Testing a bound from the variance for a linear rotor in an axial field

(a) A linear rotor has H = L² + V with V = 2 cos θ − 2 cos²θ, in units of its rotational constant. E₀ is its lowest energy with L_z = 2. Writing ψ = f(θ) sin²θ e^(2iϕ) turns H into −∇² + V on f, where ∇²f = f″ + 5f′ cot θ, with weight sin⁵θ, and V gains the constant 6. With c = cos θ ∈ [−1, 1] and the constant 6 included, V = −2c² + 2c + 6. The state f = 1 + 2c has mean energy η and variance σ². Let C = η − σ²/6, which is Temple's formula with the free problem's first spacing. Prove or refute the claim E₀ ≥ C.
(b) A linear rotor has H = L² + V with V = 4 cos θ − 2 cos²θ, in units of its rotational constant. With c = cos θ ∈ [−1, 1] and the constant 6 included, V = −2c² + 4c + 6. Let C = η − σ. The rest is as in (a).
(c) A linear rotor has H = L² + V with V = 10 cos θ − 2 cos²θ, in units of its rotational constant. With c = cos θ ∈ [−1, 1] and the constant 6 included, V = −2c² + 10c + 6. Let C = η − σ. The rest is as in (a).

Bounds are rounded outwards (lower ones down, upper ones up), energy variances are rounded up, and in the proof C is rounded towards E₀. Gaps and percentages come from the rounded numbers as printed.

(a) For f = 1 + 2c, (H − 8)f = −4c³ + 2c² + 10c − 2. Averaging over the normalized measure, ⟨cⁿ⁺²⟩/⟨cⁿ⟩ = (n + 1)/(n + 7) and odd moments vanish, so ⟨c²⟩ = 1/7, ⟨c⁴⟩ = 1/21 and ⟨c⁶⟩ = 5/231. Then
  ‖f‖² = ⟨4c² + 4c + 1⟩ = 4/7 + 1 = 11/7
  (f, (H − 8)f) = ⟨−8c⁴ + 22c² + 6c − 2⟩ = −8/21 + 22/7 − 2 = 16/21
  ‖(H − 8)f‖² = ⟨16c⁶ − 16c⁵ − 76c⁴ + 56c³ + 92c² − 40c + 4⟩ = 80/231 − 76/21 + 92/7 + 4 = 1068/77
so η = 8 + (16/21)/(11/7) = 280/33 and σ² = (1068/77)/(11/7) − (16/33)² = 9356/1089. So C = 280/33 − (9356/1089)/6 = 23042/3267 > 7.052. Temple's inequality would need a proof that the rest of the spectrum in this sector lies above 280/33 + 6 = 478/33.

Take f = 1 − c/2, so that f′ = (1/2) sin θ. Averaging over the normalized measure, ⟨cⁿ⁺²⟩/⟨cⁿ⟩ = (n + 1)/(n + 7) and odd moments vanish, so ⟨c²⟩ = 1/7 and ⟨c⁴⟩ = 1/21. Then
  norm = ⟨c²/4 − c + 1⟩ = 1/28 + 1 = 29/28
  kinetic = ⟨−c²/4 + 1/4⟩ = −1/28 + 1/4 = 3/14
  potential = ⟨−c⁴/2 + 5c³/2 − 5c²/2 − 4c + 6⟩ = −1/42 − 5/14 + 6 = 118/21
and E₀ ≤ (3/14 + 118/21)/(29/28) = 490/87 < 5.633. That is less than C, so the claim is false.

A valid lower bound. For real W(θ), integrating ‖f′ + Wf‖² by parts gives H = A†A + U, with A = d/dθ + W and U = V + div W − W², where div W = W′ + 5W cot θ. As A†A ≥ 0, E₀ ≥ inf U, and a number lies under U if the difference can be written with no negative term. With W = ac sin θ, U = a²c⁴ + (−a² + 7a − 2)c² + 2c + 6 − a, and inf U is largest near a = 0.675. For W = (c/2) sin θ,
  div W = 7c²/2 − 1/2 and W² = c²/4 − c⁴/4
  U = c⁴/4 + 5c²/4 + 2c + 11/2
  U − 19/4 = c⁴/4 + 5c²/4 + 2c + 3/4 = (1/4)(c² − 1/2)² + (3/2)(c + 2/3)² + 1/48 ≥ 0
so E₀ ≥ 19/4 = 4.75.

So 4.750 ≤ E₀ ≤ 5.633, a gap of 9.2% of the height above the bottom of the well (9.60). Numerically (uncertified) E₀ ≈ 5.5996. On the same scale the lower bound misses it by 8.9%, and the upper by 0.35%. C ≈ 7.0530 lies above the numerical E₀ by 15% of that scale. The next level in this sector is near 11.3, against η ≈ 8.48.

(b) For f = 1 + 2c, (H − 9)f = −4c³ + 6c² + 10c − 3. Averaging over the normalized measure, ⟨cⁿ⁺²⟩/⟨cⁿ⟩ = (n + 1)/(n + 7) and odd moments vanish, so ⟨c²⟩ = 1/7, ⟨c⁴⟩ = 1/21 and ⟨c⁶⟩ = 5/231. Then
  ‖f‖² = ⟨4c² + 4c + 1⟩ = 4/7 + 1 = 11/7
  (f, (H − 9)f) = ⟨−8c⁴ + 8c³ + 26c² + 4c − 3⟩ = −8/21 + 26/7 − 3 = 1/3
  ‖(H − 9)f‖² = ⟨16c⁶ − 48c⁵ − 44c⁴ + 144c³ + 64c² − 60c + 9⟩ = 80/231 − 44/21 + 64/7 + 9 = 541/33
so η = 9 + (1/3)/(11/7) = 304/33 and σ² = (541/33)/(11/7) − (7/33)² < 10.4. Exactly, σ² = 11312/1089, so C = 304/33 − √(11312/1089) > 5.989. Some point of the spectrum lies within σ of η, but it need not be the lowest.

Take f = 1 − 2c/3, so that f′ = (2/3) sin θ. Averaging over the normalized measure, ⟨cⁿ⁺²⟩/⟨cⁿ⟩ = (n + 1)/(n + 7) and odd moments vanish, so ⟨c²⟩ = 1/7 and ⟨c⁴⟩ = 1/21. Then
  norm = ⟨4c²/9 − 4c/3 + 1⟩ = 4/63 + 1 = 67/63
  kinetic = ⟨−4c²/9 + 4/9⟩ = −4/63 + 4/9 = 8/21
  potential = ⟨−8c⁴/9 + 40c³/9 − 14c²/3 − 4c + 6⟩ = −8/189 − 2/3 + 6 = 1000/189
and E₀ ≤ (8/21 + 1000/189)/(67/63) = 16/3 < 5.334. That is less than C, so the claim is false.

A valid lower bound. With W = ac sin θ, U = a²c⁴ + (−a² + 7a − 2)c² + 4c + 6 − a, and inf U is largest near a = 1.04. For W = c sin θ,
  div W = 7c² − 1 and W² = c² − c⁴
  U = c⁴ + 4c² + 4c + 5
  U − 4 = c⁴ + 4c² + 4c + 1 = 4(c + 1/2)² + c⁴ ≥ 0
so E₀ ≥ 4.

So 4.000 ≤ E₀ ≤ 5.334, a gap of 12% of the height above the bottom of the well (11.3). Numerically (uncertified) E₀ ≈ 5.2902. On the same scale the lower bound misses it by 11%, and the upper by 0.39%. C ≈ 5.9892 lies above the numerical E₀ by 6.2% of that scale. The next level in this sector is near 11.4, against η ≈ 9.21.

(c) For f = 1 + 2c, (H − 11)f = −4c³ + 18c² + 12c − 5. Averaging over the normalized measure, ⟨cⁿ⁺²⟩/⟨cⁿ⟩ = (n + 1)/(n + 7) and odd moments vanish, so ⟨c²⟩ = 1/7, ⟨c⁴⟩ = 1/21 and ⟨c⁶⟩ = 5/231. Then
  ‖f‖² = ⟨4c² + 4c + 1⟩ = 4/7 + 1 = 11/7
  (f, (H − 11)f) = ⟨−8c⁴ + 32c³ + 42c² + 2c − 5⟩ = −8/21 + 6 − 5 = 13/21
  ‖(H − 11)f‖² = ⟨16c⁶ − 144c⁵ + 228c⁴ + 472c³ − 36c² − 120c + 25⟩ = 80/231 + 76/7 − 36/7 + 25 = 1025/33
so η = 11 + (13/21)/(11/7) = 376/33 and σ² = (1025/33)/(11/7) − (13/33)² < 19.7. Exactly, σ² = 21356/1089, so C = 376/33 − √(21356/1089) > 6.965.

Take f = 1 − c, so that f′ = sin θ. Averaging over the normalized measure, ⟨cⁿ⁺²⟩/⟨cⁿ⟩ = (n + 1)/(n + 7) and odd moments vanish, so ⟨c²⟩ = 1/7 and ⟨c⁴⟩ = 1/21. Then
  norm = ⟨c² − 2c + 1⟩ = 1/7 + 1 = 8/7
  kinetic = ⟨−c² + 1⟩ = −1/7 + 1 = 6/7
  potential = ⟨−2c⁴ + 14c³ − 16c² − 2c + 6⟩ = −2/21 − 16/7 + 6 = 76/21
and E₀ ≤ (6/7 + 76/21)/(8/7) = 47/12 < 3.917. That is less than C, so the claim is false.

A valid lower bound. With W = a sin θ, U = (a² − 2)c² + (6a + 10)c + 6 − a², and inf U is largest near a = −1.59. For W = −(8/5) sin θ,
  div W = −48c/5 and W² = 64/25 − 64c²/25
  U = 14c²/25 + 2c/5 + 86/25
  U − 101/30 = 14c²/25 + 2c/5 + 11/150 = (14/25)(c + 5/14)² + 1/525 ≥ 0
so E₀ ≥ 101/30 > 3.366.

So 3.366 ≤ E₀ ≤ 3.917, a gap of 3.6% of the height above the bottom of the well (15.4). Numerically (uncertified) E₀ ≈ 3.4223. On the same scale the lower bound misses it by 0.37%, and the upper by 3.2%. C ≈ 6.9655 lies above the numerical E₀ by 23% of that scale. The next level in this sector is near 11.2, against η ≈ 11.4.